Raising a lower bound with dressed operators: the π electrons of the molecule C=CC=NF

The molecule C₃H₄FN (SMILES C=CC=NF, with its heavy atoms numbered from the left). Bond lengths in Å: C1–C2 1.33; C3–N 1.26. We keep 6 electrons in 5 atom-centred combinations of RHF/6-31G orbitals, and freeze the other 32. They are 1 = p(C1), 2 = p(C2), 3 = p(C3), 4 = p(N), 5 = p(F).

Let a_p and b_p remove an up and a down electron from orbital p, and E_pq = a_p†a_q + b_p†b_q. Then H = Σ h_pq E_pq + ½ Σ (pq|rs) (E_pq E_rs − δ_qr E_ps) is defined by these rounded integrals, with h_pq = h_qp and (pq|rs) = (qp|rs) = (rs|pq). Any others are set to zero. That can drop small repulsion integrals, apart from their mean field, which we add to h. With that and the rounding, this H is only a model of the active space. Energies are in millihartree.
h11 = −1265, h22 = −1515, h33 = −1729, h44 = −1982, h55 = −2394, h12 = −140, h13 = 7, h15 = −2, h23 = −112, h24 = 6, h25 = 2, h34 = −147, h35 = 1, h45 = −84
(11|11) = 608, (11|22) = 332, (11|33) = 204, (11|44) = 144, (11|55) = 112, (22|22) = 631, (22|33) = 315, (22|44) = 215, (22|55) = 145, (33|33) = 636, (33|44) = 354, (33|55) = 226, (44|44) = 745, (44|55) = 345, (55|55) = 920
(12|12) = 6, (23|23) = 4, (34|34) = 5, (45|45) = 2
(11|12) = −12, (11|14) = 4, (11|23) = −2, (11|34) = −2, (22|12) = −13, (22|23) = −6, (22|24) = 3, (22|34) = −3, (33|12) = −4, (33|23) = −6, (33|34) = −10, (33|35) = 2, (33|45) = −2, (44|12) = −2, (44|14) = 5, (44|23) = −3, (44|24) = 3, (44|34) = −14, (44|45) = −6, (55|23) = −2, (55|34) = −2, (55|45) = −11

E₀ is the lowest energy of this finite-basis H for 6 electrons with total spin 0. ⟨H⟩ is linear in the moments γ_pq = ⟨E_pq⟩ and Γ(pq|rs) = ⟨E_pq E_rs⟩ − δ_qr γ_ps, the spin-free one- and two-electron reduced density matrices (RDMs). As H is real, we can take the state to be real, with γ_pq = γ_qp and Γ(pq|rs) = Γ(rs|pq) = Γ(qp|sr). Minimizing ⟨H⟩ over all values of the moments that meet a chosen set of necessary conditions is a semidefinite program, and gives a lower bound (the variational 2-RDM method, or bootstrap).

Our operators are the excitations E_pq, the triplet excitations M_pq = √6 b_p†a_q, the singlet pairs S_pq = b_q a_p + b_p a_q, the triplet pairs T_pq = √6 a_q a_p, the hole pairs S† and T†, and c_p = √2 a_p and c†. The square roots only clear fractions. Averaging a state over all directions of its spin leaves γ and Γ unchanged, so we always do so, for trial states too. Then γ and Γ determine the averages of our operators' products, through ⟨a_p†a_q⟩ = γ_pq/2, ⟨a_p†b_r†b_s a_q⟩ = [2Γ(pq|rs) + Γ(ps|rq)]/6 and ⟨a_p†a_r†a_s a_q⟩ = [Γ(pq|rs) − Γ(ps|rq)]/6, and the same with a and b exchanged.

The N-representability conditions that we impose are:
- Sum rules, two for the number of electrons and one for the total spin: Σ γ_pp = 6, Σ_r Γ(pq|rr) = 5γ_pq and Σ_r Γ(pr|rq) = −γ_pq.
- The square O†O has ⟨O†O⟩ ≥ 0 for every real combination O of the operators in a chosen basis, so that their moment matrix ⟨A†B⟩ is positive semidefinite. It has a block for each type of operator, and the constant 1 counts as type E. Complete blocks give the P (S, T), Q (S†, T†) and G (E, M) conditions.

For a cubic operator O, the three-body terms cancel in the anticommutator {O†, O} = O†O + OO†, which we take as its square. So ⟨{O†, O}⟩ ≥ 0 is one more condition on the same moments (Erdahl). Cubic operators in the basis get blocks of their own, with entries ⟨{A†, B}⟩. The blocks Ec and Ma hold the products E_pq c_r (spin 1/2) and M_pq a_r (spin 3/2), and if complete they give the T2 condition. Sc and Ta hold S_pq c_r (spin 1/2) and T_pq a_r (spin 3/2), and give T1. Not all are independent, as S_pq c_r + S_qr c_p + S_rp c_q = 0.

This H is small enough to diagonalize, so we do that first. To make a trial state, we take the main kets of the exact lowest state, and optimize and round their amplitudes. This trial state, which we don't normalize, gives an upper bound. In its kets, pq creates the singlet pair a_p†b_q† + a_q†b_p†, and pp creates a_p†b_p†.
ψ = 500|12 34 55⟩ + 412|12 44 55⟩ + 357|22 34 55⟩ + 346|11 34 55⟩ + 295|22 44 55⟩ + 277|12 33 55⟩ + 240|11 44 55⟩ + 191|11 33 55⟩ − 172|14 33 55⟩ + 171|22 33 55⟩ − 136|14 22 55⟩ + 131|13 44 55⟩ − 107|24 33 55⟩ + 99|23 44 55⟩ + 88|11 24 55⟩ − 87|12 35 44⟩ − 86|14 23 55⟩ − 65|11 35 44⟩ − 61|13 22 55⟩ − 60|22 35 44⟩ + 57|12 33 45⟩ + 47|11 23 55⟩ + 40|11 33 45⟩ + 33|15 22 44⟩ + 31|22 33 45⟩ + 30|15 33 44⟩ − 22|11 25 44⟩ + 20|15 23 44⟩ + 19|33 44 55⟩ + 17|25 33 44⟩ − 11|13 22 45⟩ + 10|11 23 45⟩ + 8|15 22 34⟩ + 7|11 22 55⟩ − 6|11 25 34⟩ + 5|12 33 44⟩ + 5|14 25 33⟩ + 4|11 33 44⟩ − 3|11 25 33⟩ + 3|15 22 33⟩
Its energy is U ≈ −7606.056, and its correlation energy, counted from the determinant of its most occupied natural orbitals, is 65. The orbitals hold 0.98, 1.00, 0.92, 1.14 and 1.97 electrons, each rounded separately. By the gap we mean U minus the lower bound, and by a gain or loss a rise or fall of the lower bound. We also use E₀ to judge our progress and decide when to stop.

We start with every linear and quadratic operator in the basis. The bound is then −7607.438.

The solver's cost grows with the size of the moment matrix, so here we add dressed operators: fixed combinations of up to 5 terms, each of which takes only one row. To find candidates, we take the matrix that each cubic block would have if it were complete, as 1 − θ times its value at the minimizer plus θ times its value in ψ. We search it for small submatrices with a negative eigenvalue, and round the lowest eigenvectors of the most promising. There are three ways to use each: imposing only its own square, adding it to the basis as one operator, so that it can mix with the others in its block, and adding each of its terms separately. Each way includes the one before. At each step we try each candidate as one operator, and keep the one that gains most. Afterwards we compare the three ways for the winner and a random sample of the others. Choices are made before rounding, and ties or very near ties are broken arbitrarily. Gains, losses and computed bounds follow from the rounded gaps, so a very small gain or loss shows as zero. Moments, matrix entries, weights and other diagnostics are each rounded from unrounded values, so they can disagree in the last digits, or show as zero when small. Numbers are computed in floating point unless they are called proved. Proved bounds are rounded outwards, and the windows between them come from the printed numbers, as do percentages. By the minimizer we mean the optimal moments, taken near their analytic centre if they aren't unique.

The dual solution is a certificate: it writes ⟨H⟩ as the bound plus nonnegative terms, such as weighted squares. A term's slack is its value in ψ, so the slacks add up to the gap and show where the bound, or ψ, falls short. In a tight certificate, an operator's square can therefore have a large weight only if the operator nearly annihilates ψ. A certificate's split into squares isn't unique, so squares that we quote in different places can come from different splits. If a square averages to −v at the minimizer, forcing it up to zero should raise the bound by about kv²/2, where k is its stiffness. A new operator often gains more than that, since it allows other squares too. One extra solve gives the stiffness of every square: 1/k = gᵀ(∇²Φ)⁻¹g, where g is the gradient of that average with respect to the independent moments, and Φ = −μ Σ log det is the interior-point solver's barrier, summed over the blocks and scalar inequalities, at the central path's point with μ = gap/200.

Step 1. The gap is 1.382. We try 12 candidates, and show 5.
Slack in each block or other part of the certificate, leaving out any that rounds to zero: E 0.41, M 0.40, S 0.34, S† 0.18, T† 0.05.
θ | O | ⟨{O†, O}⟩ | in ψ | k | kv²/2 | gain from its square | as one operator | as separate terms
0.7 | M11a2 + 0.45 M21a3 + 0.2 M32a3 − 0.06 M21a4 | −0.011 | 0.0015 | 2500 | 0.15 | 0.143 | 0.143 | 0.145
0 | S11c2 − 0.3 S13c4 + 0.3 S23c1 − 0.2 S33c2 + 0.05 S12c4 | −0.020 | 0.017 | 870 | 0.17 | 0.155 | 0.155 | 0.349
0.7 | S22c1 + 0.5 S11c3 − 0.1 S13c4 + 0.1 S24c1 − 0.1 S44c1 | −0.012 | 0.0026 | 2200 | 0.16 | 0.177 | 0.177 | 0.258
0.7 | S11c2 − 0.2 S12c3 + 0.03 S12c4 | −0.0070 | 0.0014 | 14000 | 0.34 | 0.324 | 0.324 | 0.341
0 | S22c1 + S24c1 + 0.5 S11c3 − 0.5 S33c1 − 0.4 S14c2 | −0.064 | 0.022 | 250 | 0.51 | 0.386 | 0.386 | 0.563
We keep S22c1 + S24c1 + 0.5 S11c3 − 0.5 S33c1 − 0.4 S14c2. To see why S24c1 and S11c3 go together, note that S24c1|12 44 55⟩ = −0.5 S11c3|11 34 55⟩. These kets have amplitudes 412 and 346 in ψ, so they cancel in S24c1 + 0.6 S11c3. Its square averages to 0.22 in ψ, against 0.56 for S24c1 alone.

Step 2. The gap is 0.996. We try 9 candidates, and show 4.
Slack by part: E 0.21, M 0.21, S 0.16, S† 0.10, T† 0.06, Sc 0.26.
θ | O | ⟨{O†, O}⟩ | in ψ | k | kv²/2 | gain from its square | as one operator | as separate terms
0 | M11a2 − 0.5 M12a3 + 0.1 M12a4 − 0.1 M31a4 + 0.1 M32a3 | −0.0084 | 0.0039 | 3200 | 0.11 | 0.149 | 0.149 | 0.255
0.7 | M11a2 − 0.46 M12a3 + 0.12 M32a3 − 0.1 M31a4 + 0.07 M12a4 | −0.0089 | 0.0015 | 4000 | 0.16 | 0.242 | 0.242 | 0.255
0 | M11a2 − 0.5 M12a3 + 0.1 M32a3 + 0.1 M41a3 − 0.05 M22a3 | −0.0062 | 0.0039 | 4300 | 0.083 | 0.110 | 0.110 | 0.141
0.7 | S11c2 − 0.17 S12c3 − 0.04 S11c4 + 0.03 S12c4 + 0.01 S12c5 | −0.0039 | 0.00042 | 25000 | 0.19 | 0.213 | 0.213 | 0.378
We keep M11a2 − 0.46 M12a3 + 0.12 M32a3 − 0.1 M31a4 + 0.07 M12a4. Note that (M11a2)†|14 33 55⟩ = −(M12a3)†|11 34 55⟩. These kets have amplitudes −172 and 346 in ψ, so they cancel in the adjoint of M11a2 − 0.5 M12a3. Its square averages to 0.013 in ψ, against 0.20 for M11a2 alone.

Step 3. The gap is 0.754. We try 9 candidates, and show 4.
Terms with most slack, taking at most one from each block: the square of E11 + 0.83 E22 − 0.33 E44 − 1.42 + … with weight 141 has 0.13; the square of S22c1 + S24c1 + 0.5 S11c3 − 0.5 S33c1 + … with weight 5.7 has 0.12.
The minimizer has Γ(12|23) = 0.238 (0.228 in ψ; coefficient 0 in ⟨H⟩) and Γ(11|11) = 0.2713 (0.2739 in ψ). For A = S11c2, B = S23c1, C = S33c2 and D = S24c1,
⟨{A†, A}⟩ = 8 − 8γ11 − 4γ22 + 4Γ(11|11) + 4Γ(11|22) = 0.1025
⟨{A†, B}⟩ = 2γ13 − 2Γ(11|13) − 2Γ(12|23) − 2Γ(13|22) = −0.3070, ⟨{B†, B}⟩ = 4 − 2γ11 − 2γ22 − 2γ33 + Γ(11|22) + Γ(11|33) + 2Γ(22|33) + 2Γ(23|32) = 0.953
⟨{A†, C}⟩ = 4Γ(13|13) = −0.067, ⟨{B†, C}⟩ = 2γ13 + 2Γ(12|23) − 2Γ(13|33) = 0.461, ⟨{C†, C}⟩ = 8 − 4γ22 − 8γ33 + 4Γ(22|33) + 4Γ(33|33) = 1.05
⟨{A†, D}⟩ = 2γ14 − 2Γ(11|14) − 2Γ(12|24) − 2Γ(14|22) = 0.030, ⟨{B†, D}⟩ = −2γ34 + Γ(11|34) + 2Γ(22|34) + 2Γ(23|42) = −0.011, ⟨{C†, D}⟩ = −2Γ(13|43) = −0.06, ⟨{D†, D}⟩ = 4 − 2γ11 − 2γ22 − 2γ44 + Γ(11|22) + Γ(11|44) + 2Γ(22|44) + 2Γ(24|42) = 0.56
So O = A + 0.4B − 0.1C − 0.06D has ⟨{O†, O}⟩ = −0.0054, against 0.0069 in ψ.
θ | O | ⟨{O†, O}⟩ | in ψ | k | kv²/2 | gain from its square | as one operator | as separate terms
0 | M13a4 − 0.2 M13a5 + 0.2 M22a4 + 0.06 M12a5 + 0.04 M31a4 | −0.0025 | 0.0023 | 14000 | 0.044 | 0.046 | 0.053 | 0.100
0 | S11c2 + 0.4 S23c1 − 0.1 S33c2 − 0.06 S24c1 | −0.0054 | 0.0069 | 2100 | 0.031 | 0.028 | 0.029 | 0.139
0 | S11c2 + 0.3 S23c1 − 0.1 S33c2 − 0.05 S22c4 + 0.04 S12c4 | −0.0071 | 0.0014 | 6000 | 0.15 | 0.166 | 0.166 | 0.257
0.7 | S11c2 − 0.19 S12c3 − 0.05 S13c4 − 0.05 S33c2 + 0.03 S12c4 | −0.0038 | 0.00061 | 20000 | 0.14 | 0.145 | 0.151 | 0.243
We keep S11c2 + 0.3 S23c1 − 0.1 S33c2 − 0.05 S22c4 + 0.04 S12c4.

Step 4. The gap is 0.588. We try 4 candidates.
The minimizer has Γ(12|32) = 0.126 (0.122 in ψ; coefficient 0 in ⟨H⟩) and Γ(22|22) = 0.3173 (0.3196 in ψ). For A = S22c1, B = S11c3, C = S33c1 and D = S23c1,
⟨{A†, A}⟩ = 8 − 4γ11 − 8γ22 + 4Γ(11|22) + 4Γ(22|22) = 0.22188
⟨{A†, B}⟩ = −4Γ(12|32) = −0.50367, ⟨{B†, B}⟩ = 8 − 8γ11 − 4γ33 + 4Γ(11|11) + 4Γ(11|33) = 1.1841
⟨{A†, C}⟩ = 4Γ(23|23) = 0.1551, ⟨{B†, C}⟩ = 4γ13 − 4Γ(11|13) − 4Γ(13|33) = −0.163, ⟨{C†, C}⟩ = 8 − 4γ11 − 8γ33 + 4Γ(11|33) + 4Γ(33|33) = 1.29
⟨{A†, D}⟩ = −4γ23 + 2Γ(11|23) + 4Γ(22|23) = −0.0939, ⟨{B†, D}⟩ = 2γ12 − 2Γ(11|12) − 2Γ(12|33) − 2Γ(13|32) = 0.087, ⟨{C†, D}⟩ = −4γ23 + 2Γ(11|23) + 4Γ(23|33) = −0.08, ⟨{D†, D}⟩ = 4 − 2γ11 − 2γ22 − 2γ33 + Γ(11|22) + Γ(11|33) + 2Γ(22|33) + 2Γ(23|32) = 0.97
So O = A + 0.41B − 0.06C + 0.05D has ⟨{O†, O}⟩ = −0.00095, against 0.0015 in ψ.
θ | O | ⟨{O†, O}⟩ | in ψ | k | kv²/2 | gain from its square | as one operator | as separate terms
0 | M41a2 − 0.7 M21a2 − 0.26 M42a3 + 0.17 M21a4 + 0.03 M11a4 | −0.0020 | 0.0085 | 2300 | 0.005 | 0.005 | 0.007 | 0.035
0 | S22c1 + 0.8 S24c1 − 0.45 S14c2 − 0.44 S33c1 + 0.4 S11c3 | −0.0095 | 0.0071 | 2200 | 0.10 | 0.065 | 0.067 | 0.082
0 | S13c2 − 0.52 S23c1 + 0.28 S34c1 + 0.16 S22c4 − 0.14 S44c1 | −0.0038 | 0.0051 | 2200 | 0.016 | 0.016 | 0.018 | 0.039
0 | S22c1 + 0.41 S11c3 − 0.06 S33c1 + 0.05 S23c1 | −0.00095 | 0.0015 | 3700 | 0.002 | 0.002 | 0.055 | 0.079
We keep S22c1 + 0.8 S24c1 − 0.45 S14c2 − 0.44 S33c1 + 0.4 S11c3. Note that (S22c1)†|14 33 55⟩ = (S11c3)†|22 34 55⟩. These kets have amplitudes −172 and 357 in ψ, so they cancel in the adjoint of S22c1 + 0.48 S11c3. Its square averages to 0.016 in ψ, against 0.21 for S22c1 alone.

Step 5. The gap is 0.521. We try 5 candidates, and show 4.
Terms with most slack: the square of S22c1 + 0.79 S24c1 − 0.73 S11c2 − 0.45 S14c2 + … with weight 10 has 0.08; the square of E11 + 0.58 E22 + 0.36 E54 − 1.28 + … with weight 122 has 0.07; the square of M11a2 − 0.46 M12a3 + 0.12 M32a3 − 0.1 M31a4 + … with weight 42 has 0.06.
The minimizer has Γ(11|11) = 0.2714 (0.2739 in ψ) and Γ(13|31) = −0.539 (−0.524 in ψ; coefficient 0 in ⟨H⟩). For A = S11c2, B = S13c2, C = S14c3 and D = S24c1,
⟨{A†, A}⟩ = 8 − 8γ11 − 4γ22 + 4Γ(11|11) + 4Γ(11|22) = 0.0949
⟨{A†, B}⟩ = −4γ13 + 4Γ(11|13) + 2Γ(13|22) = −0.2049, ⟨{B†, B}⟩ = 4 − 2γ11 − 2γ22 − 2γ33 + Γ(11|22) + 2Γ(11|33) + 2Γ(13|31) + Γ(22|33) = 0.5034
⟨{A†, C}⟩ = 2Γ(14|23) = −0.1049, ⟨{B†, C}⟩ = γ24 − Γ(11|24) − Γ(12|41) + Γ(23|34) = 0.472, ⟨{C†, C}⟩ = 4 − 2γ11 − 2γ33 − 2γ44 + Γ(11|33) + 2Γ(11|44) + 2Γ(14|41) + Γ(33|44) = 1.088
⟨{A†, D}⟩ = 2γ14 − 2Γ(11|14) − 2Γ(12|24) − 2Γ(14|22) = 0.023, ⟨{B†, D}⟩ = γ34 − Γ(11|34) − Γ(13|41) − Γ(22|34) − Γ(23|42) = 0.034, ⟨{C†, D}⟩ = γ23 + Γ(12|31) − Γ(23|44) − Γ(24|43) = 0.081, ⟨{D†, D}⟩ = 4 − 2γ11 − 2γ22 − 2γ44 + Γ(11|22) + Γ(11|44) + 2Γ(22|44) + 2Γ(24|42) = 0.53
So O = A + 0.53B − 0.13C − 0.06D has ⟨{O†, O}⟩ = −0.0020, against 0.0017 in ψ.
θ | O | ⟨{O†, O}⟩ | in ψ | k | kv²/2 | gain from its square | as one operator | as separate terms
0 | M11a2 + 0.5 M21a3 + 0.3 M32a3 − 0.2 M21a2 + 0.1 M42a4 | −0.0026 | 0.0019 | 5400 | 0.018 | 0.018 | 0.048 | 0.054
0 | S11c2 + 0.54 S13c2 − 0.13 S14c3 − 0.1 S24c1 + 0.04 S14c2 | −0.0031 | 0.0013 | 4800 | 0.023 | 0.020 | 0.048 | 0.108
0 | S11c2 + 0.53 S13c2 − 0.13 S14c3 − 0.06 S24c1 | −0.0020 | 0.0017 | 5400 | 0.011 | 0.010 | 0.051 | 0.100
0 | S24c1 − 0.6 S14c2 − 0.5 S33c1 − 0.1 S25c1 + 0.03 S14c3 | −0.0047 | 0.0029 | 1500 | 0.017 | 0.016 | 0.052 | 0.093
We keep S24c1 − 0.6 S14c2 − 0.5 S33c1 − 0.1 S25c1 + 0.03 S14c3.

Step 6. The gap is 0.469. We try 7 candidates, and show 5.
The minimizer has Γ(11|11) = 0.2724 (0.2739 in ψ). For A = S11c2, B = S12c3, C = S11c4 and D = S12c4,
⟨{A†, A}⟩ = 8 − 8γ11 − 4γ22 + 4Γ(11|11) + 4Γ(11|22) = 0.09552
⟨{A†, B}⟩ = 2γ13 − 2Γ(11|13) + 2Γ(12|23) = 0.4941, ⟨{B†, B}⟩ = 4 − 2γ11 − 2γ22 − 2γ33 + 2Γ(11|22) + Γ(11|33) + 2Γ(12|21) + Γ(22|33) = 2.588
⟨{A†, C}⟩ = −4γ24 + 4Γ(11|24) = 0.2749, ⟨{B†, C}⟩ = 2Γ(12|43) = 1.416, ⟨{C†, C}⟩ = 8 − 8γ11 − 4γ44 + 4Γ(11|11) + 4Γ(11|44) = 1.07
⟨{A†, D}⟩ = 2γ14 − 2Γ(11|14) + 2Γ(12|24) = −0.0702, ⟨{B†, D}⟩ = −2γ34 + Γ(11|34) + Γ(22|34) = −0.016, ⟨{C†, D}⟩ = −4γ12 + 4Γ(11|12) + 2Γ(12|44) = 0.17, ⟨{D†, D}⟩ = 4 − 2γ11 − 2γ22 − 2γ44 + 2Γ(11|22) + Γ(11|44) + 2Γ(12|21) + Γ(22|44) = 2.62
So O = A − 0.17B − 0.03C + 0.03D has ⟨{O†, O}⟩ = −0.00077, against 0.00082 in ψ.
θ | O | ⟨{O†, O}⟩ | in ψ | k | kv²/2 | gain from its square | as one operator | as separate terms
0 | M41a2 − 0.2 M31a2 + 0.14 M31a3 − 0.1 M51a2 − 0.08 M42a3 | −0.0015 | 0.0020 | 27000 | 0.030 | 0.034 | 0.034 | 0.060
0 | M21a3 + M31a2 + 0.94 M12a3 − 0.1 M22a4 − 0.07 M41a4 | −0.0038 | 0.0064 | 1400 | 0.010 | 0.011 | 0.012 | 0.042
0 | S11c2 − 0.17 S12c3 − 0.05 S11c4 + 0.03 S12c4 − 0.03 S15c2 | −0.0012 | 0.00060 | 82000 | 0.059 | 0.046 | 0.079 | 0.120
0 | S11c2 − 0.17 S12c3 − 0.03 S11c4 + 0.03 S12c4 | −0.00077 | 0.00082 | 74000 | 0.022 | 0.021 | 0.068 | 0.085
0 | S11c2 − 0.18 S12c3 − 0.06 S24c1 − 0.05 S11c4 + 0.03 S22c4 | −0.00085 | 0.0011 | 45000 | 0.016 | 0.017 | 0.044 | 0.077
We keep S11c2 − 0.17 S12c3 − 0.05 S11c4 + 0.03 S12c4 − 0.03 S15c2. Note that (S11c2)†|24 33 55⟩ = −(S12c3)†|12 34 55⟩. These kets have amplitudes −107 and 500 in ψ, so they cancel in the adjoint of S11c2 − 0.21 S12c3. Its square averages to 0.0038 in ψ, against 0.10 for S11c2 alone.

Step 7. The gap is 0.390. We try 6 candidates, and show 5.
Slack by part: E 0.097, M 0.044, S 0.059, S† 0.042, T† 0.005, Ma 0.057, Sc 0.086.
Terms with most slack: the square of S24c1 + 0.68 S22c1 − 0.6 S14c2 − 0.53 S33c1 + … with weight 14 has 0.06; the square of M11a2 − 0.46 M12a3 + 0.12 M32a3 − 0.1 M31a4 + … with weight 39 has 0.06; the square of E22 + 0.99 E11 − 0.75 E44 − 1.8 + … with weight 59 has 0.05.
θ | O | ⟨{O†, O}⟩ | in ψ | k | kv²/2 | gain from its square | as one operator | as separate terms
0 | M41a2 − 0.7 M21a2 − 0.36 M42a3 + 0.3 M43a4 + 0.14 M22a3 | −0.0016 | 0.0052 | 1300 | 0.002 | 0.001 | 0.005 | 0.014
0 | M41a2 − 0.8 M21a2 + 0.57 M22a3 + 0.4 M11a3 − 0.4 M42a3 | −0.0038 | 0.0042 | 780 | 0.006 | 0.004 | 0.013 | 0.024
0 | S11c2 − 0.16 S12c3 − 0.04 S11c4 + 0.03 S12c4 + 0.01 S12c5 | −0.00032 | 0.00062 | 64000 | 0.003 | 0.003 | 0.031 | 0.069
0 | S22c1 + 0.4 S22c3 + 0.12 S13c2 − 0.12 S33c1 + 0.12 S34c2 | −0.0017 | 0.0030 | 5500 | 0.008 | 0.009 | 0.045 | 0.076
0 | S11c3 − 0.99 S22c3 + 0.26 S23c4 + 0.16 S14c2 + 0.09 S33c2 | −0.00014 | 0.0065 | 1700 | <0.001 | 0.000 | 0.006 | 0.051
We keep S22c1 + 0.4 S22c3 + 0.12 S13c2 − 0.12 S33c1 + 0.12 S34c2. Note that (S22c1)†|14 33 55⟩ = (S22c3)†|11 34 55⟩. These kets have amplitudes −172 and 346 in ψ, so they cancel in the adjoint of S22c1 + 0.5 S22c3. Its square averages to 0.016 in ψ, against 0.21 for S22c1 alone.

Step 8. The gap is 0.345. We try 1 candidate.
θ | O | ⟨{O†, O}⟩ | in ψ | k | kv²/2 | gain from its square | as one operator | as separate terms
0 | S11c2 − 0.16 S12c3 − 0.05 S11c4 + 0.03 S12c4 + 0.013 S12c5 | −0.00011 | 0.00041 | 120000 | 0.001 | 0.000 | 0.011 | 0.060
We keep S11c2 − 0.16 S12c3 − 0.05 S11c4 + 0.03 S12c4 + 0.013 S12c5.

Step 9. The gap is 0.334. We try 3 candidates.
θ | O | ⟨{O†, O}⟩ | in ψ | k | kv²/2 | gain from its square | as one operator | as separate terms
0 | M11a2 − 0.47 M12a3 + 0.14 M32a3 − 0.12 M31a4 + 0.08 M12a4 | −0.00023 | 0.0019 | 42000 | 0.001 | 0.001 | 0.004 | 0.005
0 | M41a2 − 0.7 M21a2 − 0.2 M42a3 + 0.13 M22a3 + 0.08 M41a3 | −0.00026 | 0.0023 | 8100 | <0.001 | 0.000 | 0.005 | 0.011
0 | S33c4 + 0.5 S33c2 − 0.18 S33c5 − 0.1 S23c1 + 0.08 S34c2 | −0.0012 | 0.0032 | 1600 | 0.001 | 0.001 | 0.014 | 0.061
We keep S33c4 + 0.5 S33c2 − 0.18 S33c5 − 0.1 S23c1 + 0.08 S34c2.

Step 10. The gap is 0.320. We try 4 candidates.
θ | O | ⟨{O†, O}⟩ | in ψ | k | kv²/2 | gain from its square | as one operator | as separate terms
0 | M11a2 + 0.42 M21a3 + 0.18 M32a3 − 0.16 M13a4 − 0.16 M23a4 | −0.00058 | 0.0015 | 5000 | 0.001 | 0.001 | 0.009 | 0.011
0 | M31a2 + 0.95 M21a3 + 0.9 M12a3 − 0.3 M41a2 − 0.06 M22a4 | −0.00044 | 0.0032 | 2200 | <0.001 | 0.000 | 0.001 | 0.011
0 | S33c4 − 0.81 S22c4 + 0.7 S11c4 + 0.47 S44c3 − 0.2 S13c2 | −0.0011 | 0.0051 | 1500 | 0.001 | 0.001 | 0.015 | 0.065
0 | S13c2 − 0.54 S23c1 + 0.27 S34c1 + 0.156 S22c4 − 0.14 S44c1 | −0.00024 | 0.0037 | 2600 | <0.001 | 0.000 | 0.019 | 0.098
We keep S13c2 − 0.54 S23c1 + 0.27 S34c1 + 0.156 S22c4 − 0.14 S44c1.

Step 11. The gap is 0.301. We try 4 candidates.
The minimizer has Γ(23|32) = −0.288 (−0.299 in ψ; coefficient 4 in ⟨H⟩). For A = M12a3, B = M31a2, C = M21a3 and D = M41a4,
⟨{A†, A}⟩ = 3γ11 − 2Γ(11|22) − 2Γ(11|33) − Γ(12|21) − Γ(13|31) + Γ(22|33) − Γ(23|32) = 0.80622
⟨{A†, B}⟩ = 3Γ(13|13) = −0.03287, ⟨{B†, B}⟩ = 3γ33 + Γ(11|22) − 2Γ(11|33) − Γ(12|21) − Γ(13|31) − 2Γ(22|33) − Γ(23|32) = 0.16293
⟨{A†, C}⟩ = −3Γ(12|12) = −0.80271, ⟨{B†, C}⟩ = −3Γ(23|23) = −0.12904, ⟨{C†, C}⟩ = 3γ22 − 2Γ(11|22) + Γ(11|33) − Γ(12|21) − Γ(13|31) − 2Γ(22|33) − Γ(23|32) = 0.97144
⟨{A†, D}⟩ = 0, ⟨{B†, D}⟩ = −Γ(23|44) − 2Γ(24|43) = 0.0672, ⟨{C†, D}⟩ = −Γ(23|44) − 2Γ(24|43) = 0.0672, ⟨{D†, D}⟩ = 3γ44 − Γ(11|44) − 2Γ(14|41) − 3Γ(44|44) = 1.720
So O = A + B + 0.96C − 0.08D has ⟨{O†, O}⟩ = −0.00034, against 0.0041 in ψ.
θ | O | ⟨{O†, O}⟩ | in ψ | k | kv²/2 | gain from its square | as one operator | as separate terms
0 | M11a2 − 0.47 M12a3 + 0.13 M32a3 − 0.12 M31a4 + 0.078 M12a4 | −0.00026 | 0.0017 | 110000 | 0.004 | 0.005 | 0.005 | 0.006
0 | M31a2 + 0.98 M12a3 + 0.95 M21a3 − 0.1 M41a4 − 0.05 M32a4 | −0.00091 | 0.0030 | 4000 | 0.002 | 0.002 | 0.003 | 0.013
0 | M12a3 + M31a2 + 0.96 M21a3 − 0.08 M41a4 | −0.00034 | 0.0041 | 3200 | <0.001 | 0.000 | 0.001 | 0.011
0 | S33c4 − 0.82 S22c4 + 0.72 S11c4 + 0.5 S44c3 − 0.2 S13c2 | −0.0010 | 0.0054 | 1500 | 0.001 | 0.001 | 0.016 | 0.113
We keep S33c4 − 0.82 S22c4 + 0.72 S11c4 + 0.5 S44c3 − 0.2 S13c2.

Step 12. The gap is 0.285. We try 4 candidates.
Slack by part: E 0.077, M 0.035, S 0.010, S† 0.025, T† 0.002, Ma 0.042, Sc 0.094.
Terms with most slack: the square of S22c1 + 0.8 S24c1 − 0.49 S14c2 − 0.49 S33c1 + … with weight 16 has 0.05; the square of E44 − 0.97 E22 − 0.91 E33 + 1.72 + … with weight 50 has 0.042; the square of M11a2 − 0.46 M12a3 + 0.12 M32a3 − 0.1 M31a4 + … with weight 29 has 0.042.
The minimizer has Γ(12|32) = 0.1249 (0.1224 in ψ; coefficient 0 in ⟨H⟩) and Γ(13|31) = −0.531 (−0.524 in ψ; coefficient 0 in ⟨H⟩). For A = M11a2, B = M21a3, C = M32a3 and D = M12a4,
⟨{A†, A}⟩ = 3γ11 − 3Γ(11|11) − Γ(11|22) − 2Γ(12|21) = 0.20621
⟨{A†, B}⟩ = −3Γ(12|32) = −0.37466, ⟨{B†, B}⟩ = 3γ22 − 2Γ(11|22) + Γ(11|33) − Γ(12|21) − Γ(13|31) − 2Γ(22|33) − Γ(23|32) = 0.9711
⟨{A†, C}⟩ = Γ(11|33) + 2Γ(13|31) = −0.1651, ⟨{B†, C}⟩ = −3Γ(12|32) = −0.3747, ⟨{C†, C}⟩ = 3γ33 − Γ(22|33) − 2Γ(23|32) − 3Γ(33|33) = 1.753
⟨{A†, D}⟩ = 3Γ(11|14) + Γ(12|24) − Γ(14|22) = −0.0318, ⟨{B†, D}⟩ = 0, ⟨{C†, D}⟩ = −2Γ(13|34) − Γ(14|33) = −0.108, ⟨{D†, D}⟩ = 3γ11 − 2Γ(11|22) − 2Γ(11|44) − Γ(12|21) − Γ(14|41) + Γ(22|44) − Γ(24|42) = 0.89
So O = A + 0.46B + 0.2C + 0.06D has ⟨{O†, O}⟩ = −0.0011, against 0.0015 in ψ.
θ | O | ⟨{O†, O}⟩ | in ψ | k | kv²/2 | gain from its square | as one operator | as separate terms
0 | M11a2 + 0.46 M21a3 + 0.2 M32a3 − 0.1 M41a2 + 0.06 M12a4 | −0.0014 | 0.0010 | 9600 | 0.009 | 0.010 | 0.030 | 0.031
0 | M11a2 + 0.46 M21a3 + 0.2 M32a3 + 0.06 M12a4 | −0.0011 | 0.0015 | 8700 | 0.005 | 0.005 | 0.019 | 0.021
0 | M11a2 + 0.44 M21a3 + 0.2 M32a3 − 0.1 M13a4 + 0.07 M12a4 | −0.0012 | 0.0019 | 7500 | 0.005 | 0.005 | 0.020 | 0.024
0 | S22c1 + 0.41 S11c3 − 0.08 S33c1 + 0.06 S23c1 − 0.02 S11c5 | −0.00044 | 0.0010 | 9700 | 0.001 | 0.001 | 0.030 | 0.092
We keep S22c1 + 0.41 S11c3 − 0.08 S33c1 + 0.06 S23c1 − 0.02 S11c5.

Step 13. The gap is 0.255. We try 2 candidates.
The minimizer has Γ(13|31) = −0.531 (−0.524 in ψ; coefficient 0 in ⟨H⟩) and Γ(12|32) = 0.1233 (0.1224 in ψ; coefficient 0 in ⟨H⟩). For A = M11a2, B = M21a3, C = M32a3 and D = M12a4,
⟨{A†, A}⟩ = 3γ11 − 3Γ(11|11) − Γ(11|22) − 2Γ(12|21) = 0.200863
⟨{A†, B}⟩ = −3Γ(12|32) = −0.36999, ⟨{B†, B}⟩ = 3γ22 − 2Γ(11|22) + Γ(11|33) − Γ(12|21) − Γ(13|31) − 2Γ(22|33) − Γ(23|32) = 0.97173
⟨{A†, C}⟩ = Γ(11|33) + 2Γ(13|31) = −0.16368, ⟨{B†, C}⟩ = −3Γ(12|32) = −0.36999, ⟨{C†, C}⟩ = 3γ33 − Γ(22|33) − 2Γ(23|32) − 3Γ(33|33) = 1.7582
⟨{A†, D}⟩ = 3Γ(11|14) + Γ(12|24) − Γ(14|22) = −0.02993, ⟨{B†, D}⟩ = 0, ⟨{C†, D}⟩ = −2Γ(13|34) − Γ(14|33) = −0.1048, ⟨{D†, D}⟩ = 3γ11 − 2Γ(11|22) − 2Γ(11|44) − Γ(12|21) − Γ(14|41) + Γ(22|44) − Γ(24|42) = 0.888
So O = A + 0.45B + 0.19C + 0.06D has ⟨{O†, O}⟩ = −0.00013, against 0.0011 in ψ.
θ | O | ⟨{O†, O}⟩ | in ψ | k | kv²/2 | gain from its square | as one operator | as separate terms
0 | M11a2 + 0.44 M21a3 + 0.19 M32a3 − 0.07 M13a4 + 0.06 M12a4 | −0.00045 | 0.0011 | 19000 | 0.002 | 0.002 | 0.013 | 0.014
0 | M11a2 + 0.45 M21a3 + 0.19 M32a3 + 0.06 M12a4 | −0.00013 | 0.0011 | 19000 | <0.001 | 0.000 | 0.010 | 0.011
We keep M11a2 + 0.44 M21a3 + 0.19 M32a3 − 0.07 M13a4 + 0.06 M12a4.

With 13 dressed operators, the bound is −7606.298 and the gap is 0.242. We stop here to keep the program small. The operators' squares alone would leave a gap of 0.454, and their separate terms (32 operators) would leave 0.100.
For comparison, a greedy search with up to 13 plain operators picks these, with the gap after each: S11c3, S14c2, S22c1, S24c1 and S33c1 → 0.819; S25c1 → 0.745; S44c1 → 0.678; S11c2, S11c4, S23c1 and S33c4 → 0.464; S22c4 → 0.411; S24c5 → 0.372.

Completing every cubic block would leave a gap of 0.029.

The sum-of-squares certificate for the conditions that we chose, rounded to rational numbers and verified in exact arithmetic, proves E₀ ≥ −7606.299. These are some of its main squares:
weight | operator | slack
90 | E11 − 0.49 E44 − 0.43 E12 − 0.57 + … | 0.027
70 | E22 + 0.9 E33 + 0.61 E54 − 1.44 + … | 0.024
65 | S44† + 0.68 S45† + 0.58 S34† + 0.17 S33† + … | 0.003
39 | S22† + 0.75 S12† + 0.56 S23† + 0.24 S13† + … | 0.010
37 | S22 − 0.71 S23 − 0.67 S12 + 0.5 S33 + … | 0.015
21 | S33† + 0.77 S34† − 0.69 S25† + 0.53 S15† + … | 0.007
The operator E11 − E12 takes an electron from the antibonding combination of p(C1) and p(C2), φ1 − φ2 (where φ_p is orbital p), which holds only 0.12 electrons. So its square averages to only 0.28 in ψ, against 1.3 for E11 alone.

With the trial state, we have proved −7606.299 ≤ E₀ ≤ −7606.056, a window of 0.243, or 0.37% of ψ's correlation energy. Our earlier diagonalization gave E₀ ≈ −7606.086, so the lower bound is off by 0.213 and the upper by 0.030.